Euler–Rayleigh sums for a finite-range well in three dimensions

(a) A particle in three dimensions has H = p² − λv, with ħ = 1, v = 1 + r⁴ for r < 1 and v = 0 beyond. Enclose the coupling λ₁ above which it has a negative level with angular momentum ℓ = 2. Also bound the next such coupling λ₂ with the same symmetry.
(b) As in (a), with ℓ = 3.

Bounds are rounded outwards (lower ones down, upper ones up). Gaps and percentages come from the rounded numbers as printed.

(a) Writing ψ = r²Yf(r), with Y a spherical harmonic, makes f a radial function in 7 dimensions, with ∇²f = f″ + 6f′/r and weight r⁶. At zero energy f ∝ 1/r⁵ outside, so f′(1) = −5f(1). The regular solution of −∇²f = λvf is Σ(−λ)ᵏfₖ, with f₀ = 1, and each rⁿ in vfₖ puts rⁿ⁺²/((n + 2)(n + 7)) into fₖ₊₁. With cₖ = fₖ(1) + fₖ′(1)/5, Σ(−λ)ᵏcₖ is entire of order ½ and equals Π(1 − λ/λⱼ). Newton's identities give sₖ = Σλⱼ⁻ᵏ, and sₖ^(−1/k) < λ₁ < sₖ₋₁/sₖ.

Order 1:
  f₁ = r²/14 + r⁶/66
  c₁ = 1/10 + 1/30 = 2/15
  s₁ = c₁ = 2/15
so λ₁ ≥ 7.5.

Order 2:
  f₂ = r⁴/504 + 5r⁸/6006 + r¹²/13464
  c₂ = 1/280 + 1/462 + 1/3960 = 83/13860
  s₂ = c₁s₁ − 2c₂ = 4/225 − 83/6930 = 67/11550
so λ₁ ≥ 13.12 and λ₁ ≤ 22.99.

Order 3:
  f₃ = r⁶/33264 + 29r¹⁰/1544400 + 101r¹⁴/29628144 + r¹⁸/5574096
  c₃ = 1/15120 + 29/514800 + 101/7796880 + 1/1211760 = 65731/482431950
  s₃ = c₁s₂ − c₂s₁ + 3c₃ = 67/86625 − 83/103950 + 65731/160810650 = 51424/134008875
so λ₁ ≥ 13.76 and λ₁ ≤ 15.12.

So 13.76 ≤ λ₁ ≤ 15.12, a gap of 9.8% of λ₁ itself. Numerically (uncertified) λ₁ ≈ 13.890. On the same scale the lower bounds 7.50, 13.12 and 13.76 miss it by 46%, 5.5% and 0.94%, and the upper bounds 22.99 and 15.12 by 66% and 8.9%.

Removing the first term from s₂, which works best, gives λ₂ ≥ (67/11550 − 1/15.12²)^(−1/2) ≥ 26.4, against about 47.8 (uncertified).

(b) Writing ψ = r³Yf(r), with Y a spherical harmonic, makes f a radial function in 9 dimensions, with ∇²f = f″ + 8f′/r and weight r⁸. At zero energy f ∝ 1/r⁷ outside, so f′(1) = −7f(1). The regular solution of −∇²f = λvf is Σ(−λ)ᵏfₖ, with f₀ = 1, and each rⁿ in vfₖ puts rⁿ⁺²/((n + 2)(n + 9)) into fₖ₊₁. With cₖ = fₖ(1) + fₖ′(1)/7, Σ(−λ)ᵏcₖ is entire of order ½ and equals Π(1 − λ/λⱼ).

Order 1:
  f₁ = r²/18 + r⁶/78
  c₁ = 1/14 + 1/42 = 2/21
  s₁ = c₁ = 2/21
so λ₁ ≥ 10.5.

Order 2:
  f₂ = r⁴/792 + r⁸/1755 + r¹²/17784
  c₂ = 1/504 + 1/819 + 1/6552 = 11/3276
  s₂ = c₁s₁ − 2c₂ = 4/441 − 11/1638 = 3/1274
so λ₁ ≥ 20.6 and λ₁ ≤ 40.5.

Order 3:
  f₃ = r⁶/61776 + 283r¹⁰/26254800 + 167r¹⁴/78427440 + r¹⁸/8002800
  c₃ = 1/33264 + 283/10810800 + 167/26142480 + 1/2240784 = 34009/539188650
  s₃ = c₁s₂ − c₂s₁ + 3c₃ = 1/4459 − 11/34398 + 34009/179729550 = 19648/209684475
so λ₁ ≥ 22.01 and λ₁ ≤ 25.14.

So 22.01 ≤ λ₁ ≤ 25.14, a gap of 14% of λ₁ itself. Numerically (uncertified) λ₁ ≈ 22.368. On the same scale the lower bounds 10.50, 20.60 and 22.01 miss it by 53%, 7.9% and 1.6%, and the upper bounds 40.50 and 25.14 by 81% and 12%.

Removing the first term from s₂, which works best, gives λ₂ ≥ (3/1274 − 1/25.14²)^(−1/2) ≥ 35.9, against about 65.1 (uncertified).